Quenched free energy of a disordered Ising chain in a field

Ising spins ± sit on an infinite chain. A step adds a spin, with weight x if it equals the last one, times u if it is + or v if it is −. Steps are independently of type A with (u, v) = (1, 4) or B with (u, v) = (4, 1), equally likely, and x = 2 throughout. Bound γ = lim ⟨ln Z⟩/N = −βf per step.

Bounds are rounded outwards (lower ones down, upper ones up), as are the least and greatest ratios below. Gaps come from the printed numbers.

The state is the last spin, + or −. From the old state (row) to the new (column), the transfer matrices are A = [2 4; 1 8] and B = [8 1; 4 2].

By Jensen, averaging Z itself bounds γ from above: (1/2)A + (1/2)B = [10 5; 5 10]/2 has the characteristic polynomial 4λ² − 40λ + 75 and top eigenvalue 15/2, so γ ≤ 2.0150. Multiplying each type's matrix by some c > 0 only adds ⟨ln c⟩ to γ, but can improve this annealed bound (Morita). Here that gains nothing. Such weights on runs of 2, 3 and 4 steps give 2.00801, 2.007689 and 2.0076727. From below, ln Z is convex in the entries' logarithms, so each entry may be replaced by its geometric mean: [4 2; 2 4] has eigenvalue 6.0000, and γ ≥ 1.7917.

End the product of matrices with the column e = (1, 1), which doesn't change γ. A step M after the k steps W multiplies Z by a weighted mean of the ratios of WMe's components to We's, whatever came earlier. So the mean logarithms of the least and greatest ratio bound γ.
k = 0: Ae = (6, 9): 6 to 9; Be = (9, 6): 6 to 9. So ln 6 ≤ γ ≤ ln 9, or 1.791 ≤ γ ≤ 2.198.
k = 1: AAe = (48, 78): 8 to 26/3; ABe = (42, 57): 19/3 to 7; BAe = (57, 42): 19/3 to 7; BBe = (78, 48): 8 to 26/3. So (1/2) ln 8 + (1/2) ln(19/3) ≤ γ ≤ (1/2) ln(26/3) + (1/2) ln 7, or 1.962 ≤ γ ≤ 2.053.
k = 2: AAAe = (408, 672): 17/2 to 112/13; AABe = (312, 498): 83/13 to 13/2; ABAe = (282, 393): 47/7 to 131/19; ABBe = (348, 462): 154/19 to 58/7; BAAe = (462, 348): 154/19 to 58/7; BABe = (393, 282): 47/7 to 131/19; BBAe = (498, 312): 83/13 to 13/2; BBBe = (672, 408): 17/2 to 112/13. So 1.997 ≤ γ ≤ 2.018.
k = 3: AAAAe = (3504, 5784): 146/17 to 241/28; AAABe = (2616, 4296): 179/28 to 109/17; AABAe = (2136, 3426): 89/13 to 571/83; AABBe = (2544, 4044): 674/83 to 106/13; ABAAe = (2316, 3246): 386/47 to 8.260; ABABe = (1914, 2649): 883/131 to 319/47; ABBAe = (2244, 2994): 187/29 to 499/77; ABBBe = (2976, 3936): 656/77 to 248/29; BAAAe = (3936, 2976): 656/77 to 248/29; BAABe = (2994, 2244): 187/29 to 499/77; BABAe = (2649, 1914): 883/131 to 319/47; BABBe = (3246, 2316): 386/47 to 8.260; BBAAe = (4044, 2544): 674/83 to 106/13; BBABe = (3426, 2136): 89/13 to 571/83; BBBAe = (4296, 2616): 179/28 to 109/17; BBBBe = (5784, 3504): 146/17 to 241/28. The unrounded ratios give 2.0054 ≤ γ ≤ 2.0099.

Gaps are relative to the plain annealed bound's excess over the last row's midpoint, 0.0073.
k | sequences | γ ≥ | γ ≤ | gap | time
3 | 16 | 2.0054 | 2.0099 | 62% | <0.01 s
4 | 32 | 2.00717 | 2.00817 | 14% | <0.01 s
5 | 64 | 2.00756 | 2.00779 | 3.2% | <0.01 s
6 | 128 | 2.007647 | 2.007696 | 0.67% | <0.01 s
7 | 256 | 2.007666 | 2.007678 | 0.16% | <0.01 s
8 | 512 | 2.0076705 | 2.0076730 | 0.034% | <0.01 s
10 | 2,048 | 2.00767169 | 2.00767182 | 0.0018% | 0.01 s

The periodic chain AB = [32 10; 40 17] grows at 1.9128 per step, below γ. Long pure stretches, with eigenvalues 5 + √13 and 5 + √13, give 2.1524, above γ.